Casimir inequalities for a spin-½ Heisenberg strip with four sites, one square and two pentagons per cell

Each cell n ∈ ℤ has spins aₙ, bₙ, cₙ and dₙ of length ½ (ħ = 1), and

H = Σₙ [3 (aₙ·bₙ + aₙ·dₙ + bₙ·cₙ) + 2 (bₙ·aₙ₊₁ + dₙ·bₙ₊₁) + 4 cₙ·dₙ].

Bound the ground-state energy per cell, e, in exact rationals by adding angular momenta.

Bounds and percentage ranges are rounded outwards (lower ends down, upper ends up), but a fraction's decimal after ≈ is rounded to the nearest. The gap and percentages come from the printed bounds.

Averaged over n, let x = ⟨aₙ·bₙ⟩, y = ⟨aₙ·dₙ⟩, z = ⟨bₙ·cₙ⟩, u = ⟨bₙ·aₙ₊₁⟩, v = ⟨cₙ·dₙ⟩ and w = ⟨dₙ·bₙ₊₁⟩, so that e = 3x + 3y + 3z + 2u + 4v + 2w. A block here is two groups of spins, with one coupling inside each and one between them. The pairs in a group of total length A add up to [A(A + 1) − Σs(s + 1)]/2, and groups of lengths A ≥ B have a scalar product in [−B(A + 1), AB]. A block's lowest level is a linear inequality on the means, and a linear program combines these.

Single bonds give x ≥ −3/4, y ≥ −3/4, z ≥ −3/4, u ≥ −3/4, v ≥ −3/4 and w ≥ −3/4, so e ≥ −9/4 − 9/4 − 9/4 − 3/2 − 3 − 3/2 = −51/4 = −12.75.

Blocks of three spins:
- a₁·(b₁ + d₁) ≥ −½×(1 + 1), so x + y ≥ −1 (the last optimum had −3/2).
- b₁·(a₁ + a₂) ≥ −½×(1 + 1), so x + u ≥ −1 (was −3/2).
- d₁·(a₁ + c₁) ≥ −½×(1 + 1), so y + v ≥ −1 (was −3/2).
- c₁·(b₁ + d₁) ≥ −½×(1 + 1), so z + v ≥ −1 (was −3/2).
- b₂·(d₁ + c₂) ≥ −½×(1 + 1), so z + w ≥ −1 (was −3/2).
- d₁·(c₁ + b₂) ≥ −½×(1 + 1), so v + w ≥ −1 (was −3/2).
Then e = (x + y) + 2(x + u) + 2(y + v) + (3/2)(z + v) + (3/2)(z + w) + (1/2)(v + w) ≥ −1 − 2 − 2 − 3/2 − 3/2 − 1/2 = −17/2 = −8.5. An optimal point is x = −1/2, y = −1/2, z = −1/2, u = −1/2, v = −1/2, w = −1/2.

Blocks of four spins:
- b₁·(a₁ + c₁ + a₂) ≥ −½×(3/2 + 1), so x + z + u ≥ −5/4 (was −3/2).
- d₁·(a₁ + c₁ + b₂) ≥ −½×(3/2 + 1), so y + v + w ≥ −5/4 (was −3/2).
Then e = (x + y) + (x + z + u) + (x + u) + 2(y + v + w) + 2(z + v) ≥ −1 − 5/4 − 1 − 5/2 − 2 = −31/4 = −7.75. An optimal point is x = −3/4, y = −1/4, z = −1/4, u = −1/4, v = −3/4, w = −1/4. Such blocks of five or six gain nothing in x, y, z, u, v and w alone.

Bring in the uncoupled p = ⟨dₙ·aₙ₊₁⟩ and q = ⟨bₙ·dₙ⟩, which must cancel in the end:
- (a₁ + b₁ + d₁)² ≥ 3/4 (spin ½ or more) puts its three pairs' sum at or above (3/4 − 3×3/4)/2, so x + y + q ≥ −3/4.
- (d₁ + a₂ + b₂)² ≥ 3/4 (spin ½ or more) puts its three pairs' sum at or above (3/4 − 3×3/4)/2, so x + w + p ≥ −3/4.
- (b₁ + c₁ + d₁)² ≥ 3/4 (spin ½ or more) puts its three pairs' sum at or above (3/4 − 3×3/4)/2, so z + v + q ≥ −3/4.
- With b₁ + a₂ of length 0 or 1, −2 d₁·(b₁ + a₂) + b₁·a₂ is at least 0 − 3/4 = −3/4 or −1 + 1/4 = −3/4, so u − 2p − 2q ≥ −3/4.
Then e = (1/2)(x + y + q) + (3/2)(x + z + u) + (x + w + p) + (3/2)(y + v) + (y + v + w) + (z + v) + (1/2)(z + v + q) + (1/2)(u − 2p − 2q) ≥ −3/8 − 15/8 − 3/4 − 3/2 − 5/4 − 1 − 3/8 − 3/8 = −15/2 = −7.5. An optimal point is x = −1/2, y = −1/2, z = −1/2, u = −1/4, v = −1/2, w = −1/4, p = 0, q = 1/4.

All two-group blocks of up to six among seven consecutive spins (ordered a₁, b₁, c₁, d₁, a₂, …), with 24 unknowns, give e ≥ −85/12 ≈ −7.0833 from 13 inequalities, a separate certificate that is not printed. The uncoupled p and q were picked with hindsight, by trying subsets of the means in this program's certificate.

From above, take products of blocks in which two groups at full length are coupled to their least total spin. The projection theorem gives the moments, and a bond between blocks has their product. Periods of 1 and 2 cells were searched.
- Single spins, repeated every cell: point a₁, c₁ up and b₁, d₁ down. Then x = −1/4, y = −1/4, z = −1/4, u = −1/4, v = −1/4 and w = 1/4, so e ≤ −13/4 = −3.25.
- Pairs, repeated every cell: couple a₁ with b₁ to a singlet, so that ⟨a₁·b₁⟩ = −3/4; likewise c₁ with d₁. Then x = −3/4, y = 0, z = 0, u = 0, v = −3/4 and w = 0, so e ≤ −21/4 = −5.25.
- Up to five spins, repeated every cell: couple a₁ + c₁ (spin 1) with b₁ + d₁ (spin 1) to a singlet, so that, for example, ⟨a₁·b₁⟩ = −1/2. Then x = −1/2, y = −1/2, z = −1/2, u = 0, v = −1/2 and w = 0, so e ≤ −13/2 = −6.5.

Numerically, locally translation-invariant density matrices on 11 spins certify e ≥ −6.6500 (0.9 s for the best cluster tried), and a matrix-product state of bond dimension 32 certifies e ≤ −6.64849 (0.8 s). The gap between the rational bounds −85/12 (from all two-group blocks) and −13/2 is 0.583, about 8.8% of |e| ≈ 6.64849. By the numerical bounds, the rational lower bound's own error is 74 to 75% of that gap.

The matrix-product state has x = −0.5370, y = −0.4350, z = −0.4354, u = −0.0675, v = −0.5450, w = −0.0556, p = 0.0260 and q = 0.2349 (uncertified). Its excess over −15/2 is the sum of each inequality's slack times its multiplier:

inequality | slack | multiplier | product
x + y + q ≥ −3/4 | 0.0129 | 1/2 | 0.0065
x + z + u ≥ −5/4 | 0.2101 | 3/2 | 0.3152
x + w + p ≥ −3/4 | 0.1834 | 1 | 0.1834
y + v ≥ −1 | 0.0200 | 3/2 | 0.0300
y + v + w ≥ −5/4 | 0.2144 | 1 | 0.2144
z + v ≥ −1 | 0.0196 | 1 | 0.0196
z + v + q ≥ −3/4 | 0.0045 | 1/2 | 0.0023
u − 2p − 2q ≥ −3/4 | 0.1607 | 1/2 | 0.0804

These products, from the rounded means, add up to 0.8518.

With coupling J on the u and w bonds, e = 3x + 3y + 3z + Ju + 4v + Jw. Keep to coupled pairs. Other blocks then matter too:
- b₂·(d₁ + a₃) ≥ −½×(1 + 1), so u + w ≥ −1.

J | optimal x, y, z, u, v, w | e ≥
0 to 3 | −3/4, −1/4, −1/4, −1/4, −3/4, −1/4 | −27/4 − (1/2)J
3 to 16 | −1/4, −1/4, −1/4, −3/4, −3/4, −1/4 | −21/4 − J